A ring of 21 squares around 1/10 of a flux quantum

· · · A B ·
· · · C D ·
E F G H I ·
J K ○ L M N
O P Q R S ·
· T U · · ·

A flux f = 1/10 threads the hole ○, and the lettered unit squares are field-free, with Neumann walls. Bound the lowest eigenvalue λ₁ of the continuum magnetic Laplacian.

Bounds, including those on the difference between two levels, are rounded outwards (lower ones down, upper ones up). Gaps and that difference come from the printed bounds.

For an upper bound, let ψ have constant modulus, and let its phase change only across the strips from the hole to the outside: G of length 1; JK and QU of length 2; LMN of length 3. They add like resistors, to Σ1/length = 7/3, so λ₁ ≤ (π/5)²/(21×7/3) ≤ 0.00806.

From below, split ψ into its means on the squares and a remainder, which costs at least π². That gives 1/λ₁ ≤ 1/a + 1/π², where a is the lowest level of the squares' graph Laplacian, with the phase π/5 on PQ and TU. Less 0.00293, that matrix has these Gaussian pivots:

square | neighbours | diagonal | pivot
A | B C | 1.99707 | 1.997
B | A D | 1.99707 | 1.496
C | A D H | 2.99707 | 2.329
D | B C I | 2.99707 | 1.564
E | F J | 1.99707 | 1.997
F | E G K | 2.99707 | 2.496
G | F H | 1.99707 | 1.596
H | C G I L | 3.99707 | 2.731
I | D H M | 2.99707 | 1.674
J | E K O | 2.99707 | 2.363
K | F J P | 2.99707 | 1.784
L | H M R | 2.99707 | 2.465
M | I L N S | 3.99707 | 2.699
N | M | 0.99707 | 0.627
O | J P | 1.99707 | 1.406
P | K O Q T | 3.99707 | 2.209
Q | P R U | 2.99707 | 2.544
R | L Q S | 2.99707 | 1.986
S | M R | 1.99707 | 0.499
T | P U | 1.99707 | 1.347
U | Q T | 1.99707 | 6.6×10⁻⁶

All 21 are positive, so a > 0.00293 and λ₁ ≥ 0.00292. On Crouzeix–Raviart triangles of diameter h:

h | edges | Liu's bound | linear Ritz | gap/Ritz | time
1 | 140 | 0.00321 | 0.00426 | 25% | 20 ms
1/2 | 532 | 0.00348 | 0.00391 | 11% | 30 ms
1/4 | 2072 | 0.00360 | 0.00378 | 4.8% | 80 ms
1/8 | 8176 | 0.003657 | 0.003725 | 1.8% | 0.5 s

Given Liu's bound on a higher level, Lehmann–Goerisch with quartic elements encloses two.

f | graph bound | given | λ₁ | λ₂ | strips' bound
1/10 | 0.00292 | λ₃ ≥ 0.429 | 0.003690 to 0.003691 | 0.1888 to 0.1890 | π²/1225 ≤ 0.00806
1/5 | 0.0114 | λ₃ ≥ 0.429 | 0.01450 to 0.01451 | 0.1721 to 0.1722 | 4π²/1225 ≤ 0.0323
3/10 | 0.0251 | λ₃ ≥ 0.429 | 0.03159 to 0.03160 | 0.1480 to 0.1482 | 9π²/1225 ≤ 0.0726
2/5 | 0.0422 | λ₃ ≥ 0.429 | 0.05276 to 0.05277 | 0.1214 to 0.1215 | 16π²/1225 ≤ 0.129
9/20 | 0.0503 | λ₃ ≥ 0.429 | 0.06264 to 0.06265 | 0.1101 to 0.1102 | 81π²/4900 ≤ 0.164
1/2 | 0.0542 | λ₃ ≥ 0.429 | 0.06737 to 0.06738 | 0.1048 to 0.1049 | π²/49 ≤ 0.202

At f = 1/2 they avoid crossing by 0.0374 to 0.0376, and the lower quartic state has these probabilities, in percent and uncertified:

   ·    ·    · 10.8 11.0    ·
   ·    ·    ·  9.1  9.9    ·
 0.1  0.5  2.9  6.8  8.5    ·
<0.1  0.1    ○  6.1  7.6  8.6
 0.2  0.7  2.2  5.0  6.8    ·
   ·  1.2  1.9    ·    ·    ·